A moment bootstrap for the extended Hubbard model on the square lattice of plaquettes at n = 1

Spin-½ electrons move on an infinite two-dimensional lattice with sites A, B, C and D in each cell. Each cell's bonds, with the far end's cell offset in brackets, are of two types:
  α (in plaquettes): A–B, A–C, B–D, C–D, with t = 1, V = −0.5
  β (between plaquettes): B–A(1,0), D–C(1,0), C–A(0,1), D–B(0,1), with t = 0.8, V = −0.4
Each site has four bonds.

  H = Σ_bonds [−t T_ij + V q_i q_j] + Σ_sites (U/2) q_i²,

with T_ij = Σ_σ (c†_iσ c_jσ + h.c.) and q_i = n_i − 1. Here U = 5. There is n = 1 electron per site, and e is the ground-state energy per site. Which families of operators raise the lower bound on e most?

Bounds on e are rounded outwards (lower ones down, upper ones up), and a tiny safety margin can shift even round values. Gaps and percentages come from the rounded bounds.

For any operators O_a, the matrix ⟨O_a† O_b⟩ is positive semidefinite. The expectation values (moments) of a ground state averaged over the symmetries of H, particle–hole included, obey this. So the least energy of all symmetric moments that do, and that have the given density, is a lower bound, which a sum of squares certifies. Sites are named by position, so B10 is site B of cell (1,0). The equation of motion
  [c↑(A11), H] = −0.8 [c↑(B01) + c↑(C10)] + 5(n↓(A11) − ½) c↑(A11) − [c↑(B11) + c↑(C11)] − 0.4 [q(B01) + q(C10)] c↑(A11) − 0.5 [q(B11) + q(C11)] c↑(A11)
suggests which O to try.

Positive density matrices on single bonds, kept throughout, give e ≥ −2.2813. At that optimum the amplitudes g = ⟨c†_i↑ c_j↑⟩ around a site have Σg² = 4 × 0.4521² ≈ 0.818, above Pauli's limit ⟨n↑⟩(1 − ⟨n↑⟩) = 0.500 × 0.500 ≈ 0.250. Operators are taken from windows: those of radius 0 to 4, counted in bonds, around the sites B00 A10 hold 2, 8, 18, 32 and 50 sites. Taking as O every c_i and c†_i in the largest window gives −1.3517. That optimum has Σg² = 4 × 0.209² ≈ 0.175. The site is empty, spin up, spin down or doubly occupied with probabilities 0.023, 0.477, 0.477 and 0.023, for which Cauchy–Schwarz allows 0.477(√0.023 + √0.023)² ≈ 0.044, so no state has these moments. Adding b_iσ = (2n_i,−σ − 1)c_iσ gives −0.9032. With windows of radius 0, 1, 2, 3 and 4 this bound is −2.2813, −1.0528, −0.9359, −0.9116 and −0.9032.

Upper bounds come from trial states. Uncorrelated sites, filled at random so as to minimize just the on-site terms, have energy 0. A Hartree–Fock state (local spins up to 0.41, hardly any net spin) gives e ≤ −0.5383. Separate strips holding 7/8 of the bonds, in matrix-product states of bond dimension 120, give e ≤ −0.5472. A gap is the distance from a lower bound to −0.5472, relative to the energy 0.5472 gained over the uncorrelated sites.

Each round now tries every remaining family and keeps the best. One-site operators fill the window of radius 2, and the others that of radius 1, which has 9 bonds. Here a pair i, j is a bond; a triple i, j, k is any three connected sites; l is two bonds from i; S is the spin. Adjoints and all spin components are included. The 4-site ρ is the density matrix of the sites B00 D00 A10 C10. A ground state also has ⟨[H, O]⟩ = 0, which is tried for number-conserving O of low degree whose equation needs no new moments. Trials above a size limit were skipped. Each entry is the rise of the rounded lower bound, in percent of the distance 0.3560 from −0.9032 to the upper bound, and 0 stands for anything under 0.05.
family | new moments at first | round 1 | round 2 | round 3 | round 4 | round 5 | round 6
{n_i, n_i², S_i, c†_i c_j} | 137 | 8.3 | 0 | 1.9 | 1.5 | 1.2 | kept
{c_i c_i, c_i c_j} | 48 | 0 | 0 | 0 | 0 | 0 | 0
q_i c_j | 160 | 33.5 | 15.5 | kept | kept | kept | kept
S_i c_j | 176 | 34.0 | kept | kept | kept | kept | kept
c†_i c_j c_j | 158 | 15.5 | 1.8 | 4.4 | 3.3 | 0.9 | not tried
S_i S_j | 34 | 8.5 | 0 | 0 | 0 | 0 | 0.1
q_i q_j | 17 | 0 | 0 | 0 | 0 | 0 | 0.1
S_i b_j | 176 | 24.9 | 10.4 | 3.5 | 4.4 | kept | kept
c_i c_j c_k | 179 | 0 | 0 | 0.4 | 0 | 0 | 0
S_i c_l | 363 | 6.3 | 4.8 | 4.8 | kept | kept | kept
S_i S_l | 72 | 0 | 0 | 0 | 0 | 0 | 0
4-site ρ | 160 | 20.8 | 9.1 | 1.9 | 0.8 | 0.9 | 0.3
⟨[H, O]⟩ = 0 | 0 | no equations | no equations | 0 | 0 | 0 | 0.6
Once q_i c_j is in, the gain from c†_i c_j c_j grows from 1.8% to 4.4%. Once q_i c_j is in, the gain from {n_i, n_i², S_i, c†_i c_j} grows from 0% to 1.9%.

In the ladder each row adds to those above it. The last columns are some uncertified means at one optimum. Sums and limits use their unrounded values.
added | moments | largest matrix | seconds for this solve alone | lower bound | gap | q_i² | T_ij on α | T_ij on β | S_i·S_j on α | S_i·S_j on β | Σg² | its Cauchy–Schwarz limit
bonds only | 13 | 4 | <0.1 | −2.2813 | 317% | 0.287 | 1.809 | 1.809 | −0.535 | −0.535 | 0.818 | 0.204
c_i | 40 | 50 | <0.1 | −1.3517 | 147% | 0.046 | 0.838 | 0.838 | −0.716 | −0.716 | 0.175 | 0.044
b_i | 111 | 100 | 0.1 | −0.9032 | 65% | 0.196 | 0.771 | 0.648 | −0.603 | −0.603 | 0.127 | 0.158
S_i c_j | 287 | 118 | 0.2 | −0.7823 | 43% | 0.203 | 0.745 | 0.617 | −0.287 | −0.236 | 0.117 | 0.162
q_i c_j | 474 | 136 | 0.3 | −0.7272 | 33% | 0.182 | 0.715 | 0.594 | −0.265 | −0.229 | 0.108 | 0.149
S_i c_l | 910 | 160 | 0.7 | −0.7101 | 30% | 0.182 | 0.704 | 0.587 | −0.240 | −0.191 | 0.105 | 0.149
S_i b_j | 1234 | 178 | 1 | −0.6943 | 27% | 0.185 | 0.702 | 0.584 | −0.248 | −0.204 | 0.104 | 0.151
{n_i, n_i², S_i, c†_i c_j} | 1346 | 178 | 2 | −0.6899 | 26% | 0.183 | 0.701 | 0.580 | −0.250 | −0.201 | 0.103 | 0.150
⟨[H, O]⟩ = 0 | 1346 | 178 | 2 | −0.6879 | 26% | 0.193 | 0.718 | 0.592 | −0.246 | −0.199 | 0.108 | 0.155
all the others at once | 2105 | 196 | 5 | −0.6837 | 25% | 0.188 | 0.711 | 0.586 | −0.248 | −0.200 | 0.106 | 0.152
A spin with four neighbours has Σ_j S_i·S_j ≥ −1.5. In the row 'b_i', a site holds a spin with probability 0.804, which allows −1.206, yet the sum is −2.412. The later rows respect this to 0.01.

From the bound −0.6879 after round 6, leaving out c_i costs 0.2048; b_i costs 0.0678; q_i c_j costs 0.0464; S_i c_l costs 0.0187; S_i c_j costs 0.0136; S_i b_j costs 0.0135; {n_i, n_i², S_i, c†_i c_j} costs 0.0064; ⟨[H, O]⟩ = 0 costs 0.0020.

The gap 0.1365 of the best bound splits among the terms of H by the difference of their uncertified means:
term | coefficient per site | mean in the bound | in the best trial state | part of the gap
q_i² | 2.5 | 0.1875 | 0.1462 | −0.1033
T_ij on α bonds | −1 | 0.7107 | 0.6497 | 0.0610
q_i q_j on α bonds | −0.5 | −0.0368 | −0.0416 | 0.0024
T_ij on β bonds | −0.8 | 0.5864 | 0.3640 | 0.1779
q_i q_j on β bonds | −0.4 | −0.0224 | −0.0186 | −0.0015

Result: −0.6837 ≤ e ≤ −0.5472, a gap of 25%. The best mean-field energy found, −0.5383, is too high by 0.0089 to 0.1454.